Handy–Bessis bounds for the double well x⁸ + 5x⁶ − 4x⁴ − 3x²

A particle on the whole line has H = p² + V, with V = x⁸ + 5x⁶ − 4x⁴ − 3x² and ħ = 2m = 1. V has local minima of −2.11 at x ≈ ±0.833; a local maximum of 0 at x = 0. Bound the lowest level, E₀.

Bounds, including derived ones, are rounded outwards (lower ones down, upper ones up). Widths come from the printed numbers.

The lowest state has no node, so μₜ = ∫xᵗψ dx are the moments of a positive measure. For a test function h, (H − E)h = R with
  R = −h″ + (x⁸ + 5x⁶ − 4x⁴ − 3x² − E)h.
At E = E₀, ∫Rψ dx = 0. Taking h = xᵗ for even t gives
  μₜ₊₈ + 5μₜ₊₆ − 4μₜ₊₄ − 3μₜ₊₂ − Eμₜ − t(t − 1)μₜ₋₂ = 0
With μ₀ = 1, in terms of E, μ₂, μ₄ and μ₆,
  μ₈ = E + 3μ₂ + 4μ₄ − 5μ₆
  μ₁₀ = 2 − 5E − 15μ₂ + Eμ₂ − 17μ₄ + 29μ₆
  μ₁₂ = −10 + 29E + 99μ₂ − 5Eμ₂ + 101μ₄ + Eμ₄ − 162μ₆
  μ₁₄ = 58 − 162E − 546μ₂ + 29Eμ₂ − 531μ₄ − 5Eμ₄ + 911μ₆ + Eμ₆
  μ₁₆ = −324 + 911E + E² + 3081μ₂ − 159Eμ₂ + 3008μ₄ + 33Eμ₄ − 5060μ₆ − 10Eμ₆

Their Hankel matrix must be positive. For instance,
  μ₄μ₈ − μ₆² = Eμ₄ + 3μ₂μ₄ + 4μ₄² − 5μ₄μ₆ − μ₆² ≥ 0
  μ₆μ₁₀ − μ₈² = −E² − 6Eμ₂ − 8Eμ₄ + 2μ₆ + 5Eμ₆ − 9μ₂² − 24μ₂μ₄ + 15μ₂μ₆ + Eμ₂μ₆ − 16μ₄² + 23μ₄μ₆ + 4μ₆² ≥ 0
Where that fails, some h has R > 0, which the integral above forbids at E₀. At E = 0,
  h = x⁶ − 3x⁴ − x² + 7.6
  h″ = 30x⁴ − 36x² − 2
  R = x¹⁴ + 2x¹² − 20x¹⁰ + 11.6x⁸ + 51x⁶ − 57.4x⁴ + 13.2x² + 2
R is positive, with minimum 0.28 at x ≈ ±0.806. As h > 0 too, the local energy E + R/h exceeds E, and E₀ > 0 (Barta).
At E = 2,
  h = x⁶ − 10x⁴ + 40x² − 43
  h″ = 30x⁴ − 120x² + 80
  R = x¹⁴ − 5x¹² − 14x¹⁰ + 194x⁸ − 347x⁶ + 42x⁴ + 169x² + 6
R is positive, with minimum 6.0 at x = 0. Here h changes sign at x ≈ ±1.28. Kept only where h < 0, so that hR < 0, the test function is a trial state of energy below E, so E₀ < 2.
The table has the best bounds found as more moments are used, each with an exactly checked h. Diagonalization guides the search for E. The interval's width is relative to the first excitation energy, E₁ − E₀ ≈ 3.21.

moments up to | largest parity block | E₀ | width | seconds
x⁸ | 3 | ≥ −2.2 | — | 0.02
x¹⁰ | 3 | ≥ −2.2 | — | 0.02
x¹² | 4 | ≥ −1.5 | — | 0.02
x¹⁴ | 4 | [0.19, 1.7] | 0.47 | 0.02
x¹⁶ | 5 | [0.19, 0.80] | 0.19 | 0.02
x²⁰ | 6 | [0.496, 0.67] | 0.054 | 0.03
x²⁴ | 7 | [0.497, 0.531] | 0.011 | 0.03
x²⁸ | 8 | [0.5225, 0.5280] | 0.0017 | 0.04
x³² | 9 | [0.52391, 0.52456] | 2.0×10⁻⁴ | 0.05
x⁴⁰ | 11 | [0.5242718, 0.524291] | 6.0×10⁻⁶ | 0.08

Any positive factor may multiply both the measure and the test function, which changes the recursion. With moments up to x²⁰, and factors scaled to the diagonalized state's size:

factor | E₀ | width
exp(−0.3x²) | [0.47, 0.58] | 0.034
exp(−x²) | [0.44, 0.539] | 0.031
exp(−2x²) | [0.512, 0.60] | 0.027
exp(−0.3x⁴) | [0.517, 0.5260] | 0.0028
exp(−0.7x⁴) | [0.5219, 0.533] | 0.0035
exp(−1.6x⁴) | ≤ 0.71 | —

With the factor exp(−0.3x⁴),
  R = −h″ + 2.4x³h′ + (x⁸ + 3.56x⁶ − 4x⁴ + 0.6x² − E)h
  μₜ₊₈ + 3.56μₜ₊₆ − 4μₜ₊₄ + 0.6(4t + 1)μₜ₊₂ − Eμₜ − t(t − 1)μₜ₋₂ = 0
At E = 0.47,
  h = x⁸ − 3x⁶ + 0.7x⁴ − 6x² + 25.4
  h′ = 8x⁷ − 18x⁵ + 2.8x³ − 12x
  h″ = 56x⁶ − 90x⁴ + 8.4x² − 12
  R = x¹⁶ + 0.56x¹⁴ − 13.98x¹² + 28.292x¹⁰ − 44.23x⁸ + 66.974x⁶ − 44.329x⁴ + 9.66x² + 0.062
R is positive, with minimum 0.062 at x = 0. Also h > 0, so E₀ > 0.47.
At E = 0.53,
  h = x¹⁰ − 7.5x⁸ + 15.9x⁶ − 5.5x⁴ + 23x² − 86.9
  h′ = 10x⁹ − 60x⁷ + 95.4x⁵ − 22x³ + 46x
  h″ = 90x⁸ − 420x⁶ + 477x⁴ − 66x² + 46
  R = x¹⁸ − 3.94x¹⁶ − 14.8x¹⁴ + 105.704x¹² − 209.21x¹⁰ + 169.455x⁸ − 45.891x⁶ − 2.285x⁴ + 1.67x² + 0.057
R is positive, with minimum 0.019 at x ≈ ±0.610. Here h changes sign at x ≈ ±1.78, so E₀ < 0.53.

moments up to | E₀ with this factor | width | seconds
x⁸ | ≥ −0.2 | — | 0.01
x¹⁰ | [−0.2, 0.84] | 0.32 | 0.02
x¹² | [−0.2, 0.71] | 0.28 | 0.02
x¹⁴ | [0.29, 0.71] | 0.13 | 0.02
x¹⁶ | [0.482, 0.71] | 0.071 | 0.02
x²⁰ | [0.517, 0.5260] | 0.0028 | 0.03
x²⁴ | [0.52381, 0.5258] | 6.2×10⁻⁴ | 0.03
x²⁸ | [0.52421, 0.524291] | 2.5×10⁻⁵ | 0.04
x³² | [0.5242706, 0.524284] | 4.2×10⁻⁶ | 0.05
x⁴⁰ | [0.52427426, 0.52427433] | 2.2×10⁻⁸ | 0.08

Let E* be the lowest level for odd states. With test functions x exp(−0.3x⁴) h,
  R = −h″ + (2.4x³ − 2x⁻¹)h′ + (x⁸ + 3.56x⁶ − 4x⁴ + 3x² − E)h
  μₜ₊₈ + 3.56μₜ₊₆ − 4μₜ₊₄ + 0.6(4t + 5)μₜ₊₂ − Eμₜ − t(t + 1)μₜ₋₂ = 0
  μ₈ = E − 3μ₂ + 4μ₄ − 3.56μ₆
  μ₁₀ = (3750 − 2225E + 6675μ₂ + 625Eμ₂ − 13775μ₄ + 10421μ₆)/625
  μ₁₂ = (−333750 + 260525E − 469075μ₂ − 55625Eμ₂ + 1475975μ₄ + 15625Eμ₄ − 1346844μ₆)/15625
At E = 3.5,
  h = x⁸ − 4x⁶ + 10x⁴ − 40x² + 68.4
  h′ = 8x⁷ − 24x⁵ + 40x³ − 80x
  h″ = 56x⁶ − 120x⁴ + 120x² − 80
  R = x¹⁶ − 0.44x¹⁴ − 8.24x¹² + 33.8x¹⁰ − 187.1x⁸ + 471.504x⁶ − 452.6x⁴ + 145.2x² + 0.6
R is positive, with minimum 0.60 at x = 0. Also h > 0, so E* > 3.5.
At E = 4,
  h = x⁸ − 200x⁴ + 1900x² − 3390
  h′ = 8x⁷ − 800x³ + 3800x
  h″ = 56x⁶ − 2400x² + 3800
  R = x¹⁶ + 3.56x¹⁴ − 204x¹² + 1210.2x¹⁰ + 4170x⁸ − 22260.4x⁶ + 29180x⁴ − 13770x² + 2160
R is positive, with minimum 14 at x ≈ ±0.627. Here h changes sign at x ≈ ±1.53, so E* < 4.
Moments up to x⁴⁰ put E* in [3.72953168, 3.72953178], and E* − E₀ in [3.20525735, 3.20525752].